Ising chain, with J₁, J₂, J₄, K, L and h

An infinite chain has spins σ = ±1. The energy is the sum over i of w = J₁σᵢ₋₁σᵢ + J₂σᵢ₋₂σᵢ + J₄σᵢ₋₄σᵢ + Kσᵢ₋₃σᵢ₋₂σᵢ₋₁σᵢ + Lσᵢ₋₄σᵢ₋₃σᵢ₋₁σᵢ − hσᵢ. Bound the least energy per site, E₀, over all sequences, for (J₁, J₂, J₄, K, L, h) = (3, 2, 2, 1, 2, 3), (1, 2, 1, 2, 2, 3) and (2, −4, 4, 1, −2, 4).

A sequence is a walk v → v′ on 16 states, the last four symbols, and w(x) is the cost of appending x. For any function u, u(v′) − u(v) telescopes, so E₀ ≥ min [w + u(v′) − u(v)] over all steps. Any cycle's mean cost is an upper bound, and the best u reaches the minimum mean cycle.

For (3, 2, 2, 1, 2, 3), no step is cheaper than appending + to −−−−, so E₀ ≥ −3 − 2 − 2 − 1 − 2 − 3 = −13. Howard's policy iteration chooses one step p from each state, at first the cheapest. It keeps the best cycle, reroutes the states that miss it, and solves u(v) = w − (cycle mean) + u(v′) along p. The next round takes the steps of least w + u(v′). The table gives each round's p, after rerouting, and its u.

v | w(+) | w(−) | p₁ | u₁ | p₂ | u₂ | p₃ | u₃
++++ | 7 | −7 | − | −20/3 | − | 0 | − | −5
+++− | −5 | 5 | + | −7/3 | + | 18/5 | + | −3/2
++−+ | 1 | −1 | − | 0 | − | 26/5 | − | 0
++−− | −7 | 7 | + | −10/3 | + | 2/5 | + | −5
+−++ | 1 | −1 | − | −2/3 | + | 34/5 | − | 1
+−+− | 1 | −1 | − | −5/3 | − | 14/5 | − | −5/2
+−−+ | −1 | 1 | + | 1 | − | 4 | − | −3/2
+−−− | −5 | 5 | + | −4/3 | − | 14/5 | + | −3
−+++ | −1 | 1 | + | −5 | + | 12/5 | + | −5/2
−++− | −5 | 5 | + | −7/3 | + | 18/5 | + | −3/2
−+−+ | −7 | 7 | + | −5 | + | 16/5 | + | −5/2
−+−− | −7 | 7 | + | −10/3 | + | 2/5 | + | −5
−−++ | 1 | −1 | − | −2/3 | + | 34/5 | − | 1
−−+− | −7 | 7 | + | −28/3 | + | −2/5 | + | −6
−−−+ | −1 | 1 | + | 1 | − | 4 | − | −3/2
−−−− | −13 | 13 | + | −28/3 | + | −28/5 | + | −11

Gaps are relative to the full range of the energy per site, from the minimum to the maximum mean cycle, 33/2.
Round 1: repeating (−−++−+) gives E₀ ≤ −8/3. A worst step, +−−+ → −−+−, gives E₀ ≥ 1 − 28/3 − 1 = −28/3, a gap of 40%.
Round 2: repeating (−+−−+−++++) gives E₀ ≤ −17/5. A worst step, +−++ → −++−, gives E₀ ≥ −1 + 18/5 − 34/5 = −21/5, a gap of 4.8%.
Round 3: repeating (−−+−++−+) gives E₀ ≤ −7/2. Take u = u₃. Then no excess Δ = w + u(v′) − u(v) + 7/2 is negative:

v | u | Δ(+) | Δ(−)
++++ | −5 | 21/2 | 0
+++− | −3/2 | 0 | 5
++−+ | 0 | 11/2 | 0
++−− | −5 | 0 | 25/2
+−++ | 1 | 1 | 0
+−+− | −5/2 | 9/2 | 0
+−−+ | −3/2 | 5 | 0
+−−− | −3 | 0 | 1/2
−+++ | −5/2 | 0 | 11/2
−++− | −3/2 | 0 | 5
−+−+ | −5/2 | 0 | 21/2
−+−− | −5 | 0 | 25/2
−−++ | 1 | 1 | 0
−−+− | −6 | 0 | 23/2
−−−+ | −3/2 | 5 | 0
−−−− | −11 | 0 | 33/2

Δ vanishes along −−+− → −+−+ → +−++ → −++− → ++−+ → +−+− → −+−− → +−−+ → −−+−, which repeats (++−+−−+−), so E₀ = (−J₁ − 2J₄)/2 = −7/2. No other cycle ties. A cheapest fault, …(++−+−−+−) ++++−+−−+− (++−+−−+−)…, pays 1 on +−++ → −+++. Now vary K alone. As E₀ is concave, certificates at the crossings and limits (not shown) prove the whole table.

a ground state | E₀ | range
(++−−) | K − 2 | K ≤ −3/2
(++−+−−+−) | −7/2 | −3/2 ≤ K ≤ 3/2
(++++−+−−+−) | (−16 − K)/5 | 3/2 ≤ K ≤ 4
(++++−) | (−8 − 3K)/5 | 4 ≤ K ≤ 21/4
(+++−) | (1 − 2K)/2 | K ≥ 21/4

For (1, 2, 1, 2, 2, 3), no step is cheaper than appending + to −−−−, so E₀ ≥ −1 − 2 − 1 − 2 − 2 − 3 = −11.

v | w(+) | w(−) | p₁ | u₁ | p₂ | u₂
++++ | 5 | −5 | − | 0 | − | 0
+++− | −5 | 5 | + | 8/5 | + | 8/5
++−+ | −3 | 3 | + | 16/5 | + | 16/5
++−− | −5 | 5 | + | 18/5 | + | 12/5
+−++ | −3 | 3 | + | 14/5 | + | 14/5
+−+− | 3 | −3 | − | 6 | + | 18/5
+−−+ | −3 | 3 | + | 26/5 | − | 4
+−−− | −5 | 5 | + | 28/5 | + | 2/5
−+++ | −1 | 1 | + | 12/5 | + | 12/5
−++− | −3 | 3 | + | 18/5 | + | 18/5
−+−+ | −9 | 9 | + | −14/5 | + | −14/5
−+−− | −3 | 3 | + | 28/5 | + | 22/5
−−++ | −1 | 1 | + | 24/5 | + | 24/5
−−+− | −3 | 3 | + | −12/5 | + | −12/5
−−−+ | −1 | 1 | + | 36/5 | − | 2
−−−− | −11 | 11 | + | −2/5 | + | −28/5

Gaps are relative to the full range, 72/5.
Round 1: repeating (−++++) gives E₀ ≤ −17/5. The worst step, −−−+ → −−+−, gives E₀ ≥ 1 − 12/5 − 36/5 = −43/5, a gap of 36%.
Round 2: repeating (−++++) gives E₀ ≤ −17/5. Take u = u₂. Then no excess Δ = w + u(v′) − u(v) + 17/5 is negative:

v | u | Δ(+) | Δ(−)
++++ | 0 | 42/5 | 0
+++− | 8/5 | 0 | 46/5
++−+ | 16/5 | 0 | 34/5
++−− | 12/5 | 0 | 32/5
+−++ | 14/5 | 0 | 36/5
+−+− | 18/5 | 0 | 6/5
+−−+ | 4 | 6/5 | 0
+−−− | 2/5 | 0 | 12/5
−+++ | 12/5 | 0 | 18/5
−++− | 18/5 | 0 | 26/5
−+−+ | −14/5 | 0 | 94/5
−+−− | 22/5 | 0 | 12/5
−−++ | 24/5 | 0 | 16/5
−−+− | −12/5 | 0 | 66/5
−−−+ | 2 | 26/5 | 0
−−−− | −28/5 | 0 | 72/5

Δ vanishes along +++− → ++−+ → +−++ → −+++ → ++++ → +++−, which repeats (++++−), so E₀ = (J₁ + J₂ + J₄ − 3K − 3L − 3h)/5 = −17/5. No other cycle ties. A cheapest fault, …(++++−) +++− (++++−)…, pays 18/5 on −+++ → +++−. Now vary h ≥ 0 alone.

a ground state | E₀ | range
(++++−+−−−−+−) | −7/3 | 0 ≤ h ≤ 11/9
(++++−) | (−8 − 3h)/5 | 11/9 ≤ h ≤ 24
(+) | 8 − h | h ≥ 24

For (2, −4, 4, 1, −2, 4), no step is cheaper than appending + to −++−, so E₀ ≥ −2 − 4 − 4 − 1 − 2 − 4 = −17.

v | w(+) | w(−) | p₁ | u₁ | p₂ | u₂ | p₃ | u₃
++++ | −3 | 3 | + | 0 | − | 8 | − | 44/5
+++− | −5 | 5 | + | −6 | + | 0 | + | 2/5
++−+ | 3 | −3 | − | −4 | − | 0 | − | 0
++−− | 5 | −5 | − | −14 | + | −2 | + | 2/5
+−++ | −1 | 1 | + | −2 | − | −6 | − | −26/5
+−+− | −7 | 7 | + | −4 | − | −2 | + | −12/5
+−−+ | 9 | −9 | − | −14 | − | −12 | − | −10
+−−− | −1 | 1 | + | −12 | + | 4 | + | 32/5
−+++ | −7 | 7 | + | −4 | + | 6 | + | 36/5
−++− | −17 | 17 | + | −18 | + | −12 | + | −58/5
−+−+ | −1 | 1 | + | 0 | + | −2 | + | −4/5
−+−− | −7 | 7 | + | −18 | + | −14 | + | −58/5
−−++ | −13 | 13 | + | −14 | − | 6 | + | −2/5
−−+− | −11 | 11 | + | −8 | + | −8 | + | −32/5
−−−+ | −3 | 3 | + | −14 | − | 0 | − | 2
−−−− | −5 | 5 | + | −16 | + | 0 | + | 12/5

Gaps are relative to the full range, 82/5.
Round 1: repeating (+) gives E₀ ≤ −3. The worst step, +−++ → −++−, gives E₀ ≥ 1 − 18 + 2 = −15, a gap of 73%.
Round 2: repeating (−−+−++−+) gives E₀ ≤ −5. The worst step, −−++ → −+++, gives E₀ ≥ −13 + 6 − 6 = −13, a gap of 49%.
Round 3: repeating (−++−+) gives E₀ ≤ −27/5. Take u = u₃. Then no excess Δ = w + u(v′) − u(v) + 27/5 is negative:

v | u | Δ(+) | Δ(−)
++++ | 44/5 | 12/5 | 0
+++− | 2/5 | 0 | 52/5
++−+ | 0 | 16/5 | 0
++−− | 2/5 | 0 | 32/5
+−++ | −26/5 | 84/5 | 0
+−+− | −12/5 | 0 | 16/5
+−−+ | −10 | 24 | 0
+−−− | 32/5 | 0 | 12/5
−+++ | 36/5 | 0 | 28/5
−++− | −58/5 | 0 | 172/5
−+−+ | −4/5 | 0 | 24/5
−+−− | −58/5 | 0 | 152/5
−−++ | −2/5 | 0 | 36/5
−−+− | −32/5 | 0 | 56/5
−−−+ | 2 | 0 | 0
−−−− | 12/5 | 0 | 52/5

Δ vanishes along +−+− → −+−+ → +−++ → −++− → ++−+ → +−+−, which repeats (++−+−), so E₀ = (J₂ + K + L − 3J₁ − 3J₄ − h)/5 = −27/5. No other cycle ties. A cheapest fault, …(++−+−) ++−++−+− (++−+−)…, pays 16/5 on ++−+ → +−++. Now vary L alone.

a ground state | E₀ | range
(++−) | (3L − 7)/3 | L ≤ −10/3
(++−+−) | (L − 25)/5 | −10/3 ≤ L ≤ 0
(++−+−−+−) | −5 | 0 ≤ L ≤ 2/3
(++++−+−−+−) | (−23 − 3L)/5 | 2/3 ≤ L ≤ 3/2
(++++−+−) | (−31 − 5L)/7 | 3/2 ≤ L ≤ 5
(++++−+−−−−+−) | −3 − L | L ≥ 5